Two proposed lower bounds for three attracting masses, 1, 2 and 2

In the 3D continuum (ħ = 1), three particles with masses 1, 2 and 2 have
H = p₁²/2 + p₂²/4 + p₃²/4 − 3/r₁₂ − 5/r₁₃ − 5/r₂₃.
E is the bottom of the spectrum at zero total momentum, with no exchange symmetry imposed.
Test these claims.
(a) Replace each −g/r by its tangent in r², −3g/(2d) + gr²/(2d³), with g/d³ = 20mᵢmⱼ. All six modes then have frequency √100, so E ≥ 3√100 − 1.5·(360^(1/3) + 1000^(1/3) + 2000^(1/3)).
(b) The local energy of exp(−2r₁₂ − 10r₁₃/3 − 5r₂₃) is −143/6 − (20/3)·cos θ₁ − 5·cos θ₂ − (25/3)·cos θ₃, with θᵢ the angle at i. A triangle's cosines sum to at most 3/2, at 60°, so E ≥ −143/6 − (20/3 + 5 + 25/3)/2.

Final and intermediate bounds are rounded outwards (lower ones down, upper ones up) unless marked otherwise, with their coefficients rounded in the safe direction. The gap comes from the printed bounds.

1. A trial state. Any state's mean energy bounds E from above. Put r₁₂ = x + y, r₁₃ = x + z, r₂₃ = y + z, with volume r₁₂r₁₃r₂₃ dx dy dz. For the weight exp(−αx − βy − γz), let Π = αβγ. In units of 1/Π³, the overlap (the integral of 1) is 2(α + β + γ)(αβ + αγ + βγ) − 4Π, and the integral of 1/r₁₂ is 2α²β² + (α + β + γ)Π. By parts, ψ = e^(−F) has ⟨p²⟩ = ⟨∇²F⟩/2. Take ψ = exp(−r₁₂ − 3r₁₃/2 − 5r₂₃/2).
ψ² has (α, β, γ) = (5, 7, 8), Π = 280 and overlap 2·20·131 − 4·280 = 4120. 1/r₁₂ gives 2·35² + 5600 = 8050, 1/r₁₃ gives 2·40² + 5600 = 8800 and 1/r₂₃ gives 2·56² + 5600 = 11872.
Then p₁² gives 8050 + (3/2)·8800 = 21250, p₂² gives 8050 + (5/2)·11872 = 37730 and p₃² gives (3/2)·8800 + (5/2)·11872 = 42880. The kinetic energy is (1/2)·21250 + (1/4)·37730 + (1/4)·42880 = 61555/2 and the net attraction is 3·8050 + 5·8800 + 5·11872 = 127510.
Multiplying the exponents by λ gives ⟨H⟩ ≤ 7.4703λ² − 30.949λ. At λ ≈ 2.071, E ≤ −30.949²/(4·7.4703) ≤ −32.05.

2. A bound that holds. Each of these momenta is conjugate to its pair's separation, and is squared using p₁ + p₂ + p₃ = 0:
k₁₂ = 2p₁/3 − p₂/3, k₁₂² = 2p₁²/3 + p₂²/3 − 2p₃²/9
k₁₃ = 3p₁/4 − p₃/4, k₁₃² = 3p₁²/4 − 3p₂²/16 + p₃²/4
k₂₃ = 0.55p₂ − 0.45p₃, k₂₃² = −0.2475p₁² + 0.55p₂² + 0.45p₃²
The kinetic energy is at least 0.329k₁₂² + 0.516k₁₃² + 0.431k₂₃², term by term:
p₁²: (2/3)·0.329 + (3/4)·0.516 − 0.2475·0.431 ≤ 1/2
p₂²: (1/3)·0.329 − (3/16)·0.516 + 0.55·0.431 ≤ 1/4
p₃²: −(2/9)·0.329 + (1/4)·0.516 + 0.45·0.431 ≤ 1/4
As ak² − g/r ≥ −g²/(4a), E ≥ −(9/0.329 + 25/0.516 + 25/0.431)/4 ≥ −33.46.

3. The claims.
(a) comes to −14.57 (rounded down), and is false: the trial state lies at least 17.48 below it. −1/r is concave in r², so its tangents lie above it, and the number is an upper bound.
(b) comes to −33.83 (rounded up). That's true, as E ≥ −33.46, but the argument fails. With unequal weights the equilateral triangle isn't the worst: the cosine terms reach ((25/3)·(20/3)/5 + (25/3)·5/(20/3) + (20/3)·5/(25/3))/2 ≈ 10.68, not 10.

Result: −33.46 ≤ E ≤ −32.05. The gap is 4.4% of the trial state's total binding, 32.05.